A spin-1 Coulomb problem with spin–orbit coupling along one axis, in a Zeeman field

In effective atomic units, H = ½p² + S_yp_z − S_z − 1/r, with spin-1 matrices S. Enclose E, the lowest level with L_z = m = 1 and even parity under z → −z combined with 2S_z² − 1, in the 3D continuum.

Bounds, including intermediate ones, are rounded outwards (lower ones down, upper ones up). Gaps and percentages come from the printed numbers.

Without the attraction, H₀ has the lowest band ½p² − √(p_z² + 1²). At its minimum the spin lies along the field, and the energy is E₀ = −1.

Absorbing the coupling into a matrix gauge field costs at most 1/2, so the diamagnetic inequality at m = 1 gives E ≥ −0.125 − 0.5 − 1 = −1.625. Giving 0.19p² to the attraction puts its lowest level in this sector, n = 2, at −0.125/0.38. Then the band of H₀ − 0.19p² starts at −1²/1.24 − 0.62·1²/2 ≥ −1.1165. Together, E ≥ −1.4455. From above, the trial function r e^(−λr) with nℓ, spin = 2p, +1 has ⟨H⟩ = 0.5λ² − 0.5λ − 1, and λ = 0.5 gives E ≤ −1.125.

To prove E ≥ ε, show that H − ε has no negative eigenvalue. For a share t of the kinetic energy, write H − ε = [t(p² + λ²)/2 − 1/r] + W. The bracket is diagonal in the Sturmians, which are Coulomb functions with the common exponent λ and ⟨1/r⟩ = 1. Its entries are tλn − 1, with n = radial nodes + ℓ + 1, so only the first few are negative. If W ≥ 0, then W ≥ WP(PWP)⁻¹PW for any projector P (Aronszajn), and with P on a few Sturmians that leaves a finite matrix.

Now P takes all Sturmians with n ≤ N. The upper bound is Rayleigh–Ritz's in the same shells, with its own λ, and both are checked in interval arithmetic.
N | functions | λ | t | lower | upper | gap/binding | seconds, given λ
2 | 2 | 1.2 | 0.33 | −1.33 | −1.125 | 1.2 | 0.009
3 | 5 | 0.95 | 0.32 | −1.220 | −1.150 | 0.43 | 0.009
4 | 10 | 0.95 | 0.29 | −1.191 | −1.1586 | 0.20 | 0.01
6 | 24 | 0.95 | 0.26 | −1.1656 | −1.16352 | 0.013 | 0.01
8 | 44 | 0.95 | 0.26 | −1.164187 | −1.164058 | 7.9e-4 | 0.01
11 | 85 | 0.95 | 0.26 | −1.16410854 | −1.16410670 | 1.1e-5 | 0.02
15 | 161 | 0.95 | 0.26 | −1.1641075477 | −1.1641075410 | 4.1e-8 | 0.03
The binding energy obeys 0.1641075410 ≤ E₀ − E ≤ 0.1641075477, and relative gaps use its lower end. The earlier lower bounds fall short of the best upper one by 281% (diamagnetic inequality) and 171% (shared kinetic energy).

Keeping only the lowest angular momenta, at N = 11 and the same λ, with t searched afresh:
max ℓ | its weight in ψ at N = 15 (uncertified) | lower | upper
1 | 0.8422 | −1.35 | −1.124
2 | 0.0511 | −1.220 | −1.150
3 | 0.0901 | −1.187 | −1.1590
4 | 0.0076 | −1.1686 | −1.1623
5 | 0.0077 | −1.1655 | −1.16356

The best Ritz function's moments (uncertified), with the first trial's in brackets, are ⟨1/r⟩ ≈ 0.306 (0.250), ⟨r⟩ ≈ 4.05 (5.00), ⟨S_yp_z⟩ ≈ −0.150 (0) and ⟨S_z⟩ ≈ 0.936 (1.00).

Other levels, bounded the same way:
sector | level | lower | upper | level − E ≥ | ≤
m = 0, even parity | 1 | −1.62340 | −1.62338 | −0.45930 | −0.45927
m = 0, odd parity | 1 | −1.33376 | −1.33375 | −0.16966 | −0.16964
m = 1, odd parity | 1 | −1.11367 | −1.11365 | 0.05043 | 0.05046

Varying a factor on the coupling:
factor | E₀ | binding at least | at most
0.3 | −1 | 0.12704 | 0.12705
0.7 | −1 | 0.13840 | 0.13841
1 | −1 | 0.16410 | 0.16411
1.4 | −1513/1225 | 0.13527 | 0.13528
So the binding energy isn't monotonic in it.